Lattice gas on the bcc lattice, with a hard core, V₂, V₃, V₄ and V₅

The infinite bcc lattice consists of the integer points (x, y, z) with all three coordinates even or all odd, with metric R² = x² + y² + z². Each site has an occupation n = 0 or 1, and H = Σ V nᵢnⱼ, counting each pair once, with couplings labelled by symmetry class. No two particles may form a pair of class 1.

class | R² | example | pairs per site
1 | 3 | (0,0,0) to (1,1,1) | 4
2 | 4 | (0,0,0) to (2,0,0) | 3
3 | 8 | (0,0,0) to (2,2,0) | 6
4 | 11 | (0,0,0) to (3,1,1) | 12
5 | 12 | (0,0,0) to (2,2,2) | 4

Bound the least energy per site E₀ at each density θ from 0 to 1/4, for (V₂, V₃, V₄, V₅) = (12, 6, 6, 1) and (3, 1, −1, −1).

With spatial averages θ = ⟨n⟩ and P = ⟨nᵢnⱼ⟩, the energy per site is E = 3V₂P₂ + 6V₃P₃ + 12V₄P₄ + 4V₅P₅. An inequality that holds in every state of a small cluster can be averaged over all the cluster's symmetry images. That makes it a linear constraint on these moments in any configuration, periodic or not. Below, a, b, c, … are the values on a cluster's sites, in order, and brackets give the classes of their pairs. Coexisting domains of two structures attain the chord between their points (θ, E). Kanamori's method proves a chord to be E₀ by writing E minus the chord as a sum of nonnegative terms.

For (12, 6, 6, 1), E = 36P₂ + 36P₃ + 72P₄ + 4P₅. A search of periodic cells suggests these structures, with moments (θ, P₂, P₃, P₄, P₅):
I: the empty lattice; (0, 0, 0, 0, 0); E = 0
II: particles only where 6x + 5y + 3z ≡ 0 mod 15 (15-site cell, space group I4/m); (1/15, 0, 0, 0, 0); E = 0
III: particles only at (0,0,0), with periods (2,2,2), (2,−2,2), (−2,2,2) (8-site cell, space group Im-3m); (1/8, 0, 0, 0, 1/8); E = 1/2
IV: particles only at (0,0,0), (2,2,0), (2,2,2), with periods (4,0,0), (0,4,0), (0,0,4) (16-site cell, space group P4/mmm); (3/16, 1/24, 1/24, 0, 1/8); E = 7/2
V: particles only at (0,0,0), with periods (0,2,0), (2,0,2), (2,0,−2) (4-site cell, space group P4/mmm); (1/4, 1/12, 1/12, 0, 1/4); E = 7

Chord I–II is exact, as E = 36P₂ + 36P₃ + 72P₄ + 4P₅ ≥ 0.
On the 21-site cluster a (0,0,−2), b (1,−1,−1), c (−1,1,−1), d (1,1,−1), e (0,−2,0), f (−2,0,0), g (0,0,0), k (2,0,0), l (0,2,0), m (2,2,0), o (−1,−1,1), p (1,−1,1), r (−1,1,1), s (1,1,1), t (3,1,1), u (1,3,1), v (0,0,2), w (2,0,2), β (0,2,2), γ (2,2,2), ζ (1,1,3), add these lines, whose means follow the arrows:
  −(b + c + d + g + k + l + m + o + p + r + s + v + w + β + γ) → −15θ
  bd + bp + cd + cr + ds + gk + gl + gv + km + kw + lm + lβ + mγ + op + or + ps + rs + vw + vβ + wγ + βγ → 21P₂
  ae + af + bc + bo + bs + co + cs + dp + dr + ef + gm + gw + gβ + kl + kv + kγ + lv + lγ + mw + mβ + os + pr + tu + tζ + uζ + vγ + wβ → 27P₃
  ao + ap + ar + as + bf + bl + bm + bv + bw + ce + ck + cm + cv + cβ + de + df + dv + dw + dβ + dγ + er + es + fp + fs + gt + gu + gζ + ko + kr + ku + kζ + lo + lp + lt + lζ + mp + mr + mζ + ow + oβ + pβ + pγ + rw + rγ + tv + tβ + uv + uw → 48P₄
  br + cp + do + gγ + kβ + lw + mv → 7P₅
  bβ + bγ + cw + cγ + mo + oγ − (at + au + et + eζ + fu + fζ) → 0, in a further class 7, with R² = 19
Over 5,433 allowed states the least sum is −1, so L₁ = 1 − 15θ + 21P₂ + 27P₃ + 48P₄ + 7P₅ ≥ 0.
Chord II–III is exact, as E − ((60/7)θ − 4/7) = (4/7)L₁ + 24P₂ + (144/7)P₃ + (312/7)P₄ ≥ 0.
On the 8-site cluster a (1,1,−1), b (0,0,0), c (2,0,0), d (0,2,0), e (1,−1,1), f (−1,1,1), g (1,1,1), k (0,0,2), add:
  −(a + b + c + d + e + f + g + k) → −8θ
  ag + bc + bd + bk + eg + fg → 6P₂
  ae + af + cd + ck + dk + ef → 6P₃
  ak + cf + de → 3P₄
Over 34 allowed states the least sum is −1, so L₂ = 1 − 8θ + 6P₂ + 6P₃ + 3P₄ ≥ 0.
On a (1,1,−1), b (0,0,0), c (2,0,0), d (0,2,0), e (2,2,0), f (1,−1,1), g (−1,1,1), k (1,1,1), l (0,0,2), m (2,0,2), o (0,2,2), add:
  −2(c + d + e + l + m + o) − 3(a + b + f + g + k) → −27θ
  3(ak + fk + gk) + 2(bc + bd + bl) + ce + cm + de + do + lm + lo → 21P₂
  3(af + ag + fg) + 2(be + bm + bo) + cd + cl + dl + em + eo + mo → 21P₃
  2(al + am + ao + cg + df + ef + eg + fo + gm) → 18P₄
  co + dm + el → 3P₅
Over 167 allowed states the least sum is −3, so L₃ = 1 − 9θ + 7P₂ + 7P₃ + 6P₄ + P₅ ≥ 0.
On a (0,0,−2), b (1,−1,−1), c (−1,1,−1), d (1,1,−1), e (0,−2,0), f (−2,0,0), g (0,0,0), k (2,0,0), l (0,2,0), m (2,2,0), o (−1,−1,1), p (1,−1,1), r (−1,1,1), s (1,1,1), t (3,1,1), u (1,3,1), v (0,0,2), w (2,0,2), β (0,2,2), γ (1,1,3), add:
  −12(b + c + d + g + k + l + m + o + p + r + s + v + w + β) → −168θ
  6(bd + bp + cd + cr + ds + gk + gl + gv + km + kw + lm + lβ + op + or + ps + rs + vw + vβ) → 108P₂
  6(bc + bo + bs + co + cs + dp + dr + gm + gw + gβ + kl + kv + lv + mw + mβ + os + pr + wβ) → 108P₃
  6(bl + bm + bv + bw + ck + cm + cv + cβ + dv + dw + dβ + ko + kr + lo + lp + mp + mr + ow + oβ + pβ + rw) + 4(as + es + fs + gt + gu + gγ) + 3(ao + ap + ar + bf + ce + de + df + er + fp + ku + kγ + lt + lγ + mγ + tv + tβ + uv + uw) → 204P₄
  6(br + cp + do + kβ + lw + mv) → 36P₅
  6(bβ + cw + mo) − 3(at + au + et + eγ + fu + fγ) → 0, in class 7
Over 3,829 allowed states the least sum is −18, so L₄ = 3 − 28θ + 18P₂ + 18P₃ + 34P₄ + 6P₅ ≥ 0.
Chord III–IV is not proved: E − (48θ − 50/9) = (20/9)L₂ + (8/3)L₃ + (2/9)L₄ + (376/9)P₄ ≥ 0 falls 1/18 short.
On the sites of L₃, add:
  −3(c + d + e + l + m + o) − 5b − 6(a + f + g + k) → −47θ
  6(ak + fk + gk) + 2(bc + bd + bl) + ce + cm + de + do + lm + lo → 30P₂
  6(af + ag + fg) + 2(be + bm + bo) + cd + cl + dl + em + eo + mo → 30P₃
  3(al + am + ao + cg + df + ef + eg + fo + gm) → 27P₄
  co + dm + el → 3P₅
Over 167 allowed states the least sum is −6, so L₅ = 6 − 47θ + 30P₂ + 30P₃ + 27P₄ + 3P₅ ≥ 0.
Chord IV–V is not proved: E − (56θ − 106/15) = (4/15)L₂ + (2/15)L₄ + (16/15)L₅ + (568/15)P₄ ≥ 0 falls 1/15 short.

So at chemical potential μ the ground state has θ = 1/15 for 0 < μ < 60/7. This leaves out the structures next to an unproved chord. A linear program at fixed θ also bounds E₀, starting from the range that the one-site moment leaves each term alone (Fréchet's inequalities). The table gives its bound at the θ of II, III, IV and V as larger clusters are admitted, and the worst gap there, relative to |E| = 7 of V.

θ | 1/15 | 1/8 | 3/16 | 1/4 | gap
each term alone (Fréchet) | 0 | 0 | 0 | 0 | 100%
plus L on ≤ 8 sites | 0 | 0 | 3 | 6 | 14%
plus L on ≤ 11 sites | 0 | 1/2 | 41/12 | 69/10 | 1.4%
plus L on ≤ 20 sites | 0 | 1/2 | 7/2 | 146/21 | 0.68%
plus L on ≤ 21 sites | 0 | 1/2 | 7/2 | 146/21 | 0.68%

For (3, 1, −1, −1), E = 9P₂ + 6P₃ − 12P₄ − 4P₅. The candidates are:
I: θ = 0, E = 0
VI: particles only where x − 4y + z ≡ 0 mod 12 (6-site cell, space group C2/m); (1/6, 0, 1/36, 1/18, 1/24); E = −2/3
VII: particles only where 3x − z ≡ 0 mod 8 (4-site cell, space group Immm); (1/4, 1/12, 1/24, 1/12, 1/8); E = −1/2

On a (1,1,−1), b (0,0,0), c (2,0,0), d (0,2,0), e (2,2,0), f (1,−1,1), g (−1,1,1), k (3,1,1), l (1,3,1), m (0,0,2), o (2,0,2), p (0,2,2), r (2,2,2), s (1,1,3), add:
  b + c + d + e + m + o + p + r → 8θ
  bc + bd + bm + ce + co + de + dp + er + mo + mp + or + pr → 12P₂
  af + ag + ak + al + fg + fk + fs + gl + gs + kl + ks + ls → 12P₃
  −(am + ao + ap + ar + bk + bl + bs + cg + cl + cs + df + dk + ds + ef + eg + es + fp + fr + go + gr + km + kp + lm + lo) → −24P₄
  −2(br + cp + do + em) → −8P₅
Over 453 allowed states the least sum is 0, so L₆ = 2θ + 3P₂ + 3P₃ − 6P₄ − 2P₅ ≥ 0.
Chord I–VI is exact, as E + 4θ = 2L₆ + 3P₂ ≥ 0.
On the octahedron a (1,1,−1), b (0,0,0), c (2,0,0), d (0,2,0), e (2,2,0), f (1,1,1) [ab, ac, ad, ae, bf, cf, df, ef excluded; af, bc, bd, ce, de in class 2; be, cd in 3], the integer N = a+b+c+d+e+f has ⟨N⟩ = 6θ and ⟨N²⟩ = 6θ + 10P₂ + 4P₃, so (N−1)(N−2) ≥ 0 gives L₇ = 1 − 6θ + 5P₂ + 2P₃ ≥ 0.
On a (1,1,−1), b (0,0,0), c (2,0,0), d (0,2,0), e (2,2,0), f (1,−1,1), g (−1,1,1), k (1,1,1), l (3,1,1), m (0,0,2), o (2,0,2), p (0,2,2), add:
  7p + 3g + 2(d + m) + l − 2(a + b + c + f + k) → 5θ
  4(ce + co + dp + mp) + 2(ak + bc + bd + bm + fk) − (de + kl + mo) − 3gk → 20P₂
  3(af + al + eo + fl) + dm − 2(cd + cm) − 4(ep + op) → P₃
  ao + ef − bl − 2(am + df) − 3cg − 4(ap + dl + eg + fp + go + lm) − 7lp → −37P₄
  −4(do + em) − 7cp → −15P₅
Over 205 allowed states the least sum is −2, so L₈ = 2 + 5θ + 20P₂ + P₃ − 37P₄ − 15P₅ ≥ 0.
On a (0,0,−2), b (2,0,−2), c (−1,−1,−1), d (3,−1,−1), e (−1,1,−1), f (3,1,−1), g (0,−2,0), k (2,−2,0), l (0,0,0), m (2,0,0), o (0,2,0), p (2,2,0), r (−1,−1,1), s (3,−1,1), t (−1,1,1), u (3,1,1), v (0,0,2), w (2,0,2), add:
  3(c + d + e + f + l + m + r + s + t + u) → 30θ
  3(ce + cr + df + ds + et + fu + rt + su) − 6lm → 18P₂
  2(ag + ao + bk + bp + gv + kw + ov + pw) + ct + du + er + fs → 20P₃
  −2(ad + af + ar + at + bc + be + bs + bu + ck + co + cv + dg + dp + dw + eg + ep + ev + fk + fo + fw + gs + gt + kr + ku + or + ou + ps + pt + rw + sv + tw + uv) − 4(cm + dl + em + fl + ls + lu + mr + mt) → −96P₄
  2(ak + ap + bg + bo + gw + kv + ow + pv) → 16P₅
  2(av + bw + go + kp) − 2(cd + ef + rs + tu) → 0, in a further class 6, with R² = 16
  4(aw + bv + gp + ko) − 2(cf + cs + de + dr + eu + ft + ru + st) → 0, in a further class 8, with R² = 20
Over 3,969 allowed states the least sum is 0, so L₉ = 15θ + 9P₂ + 10P₃ − 48P₄ + 8P₅ ≥ 0.
On a cluster of 18 sites, optimized weights (not listed), checked on all 2,309 allowed states, give L₁₀ = 11θ + 6P₂ + 17P₃ − 31P₄ − 9P₅ ≥ 0.
Chord VI–VII is not proved: E − (2θ − 99959/91251) = (12512/30417)L₂ + (26479/91251)L₇ + (17972/91251)L₈ + (944/30417)L₉ + (13120/91251)L₁₀ ≥ 0 falls 8708/91251 short, at moments (6281/30417, 3235/91251, 2816/91251, 7729/91251, 3884/91251) for which no structure was found.
At θ = 1/6 the linear program's bound, with Fréchet's inequalities always kept, drops from −2/3 to −1708/2295 without L₆. No other single L matters there.

The searches whose results were kept took 2 s.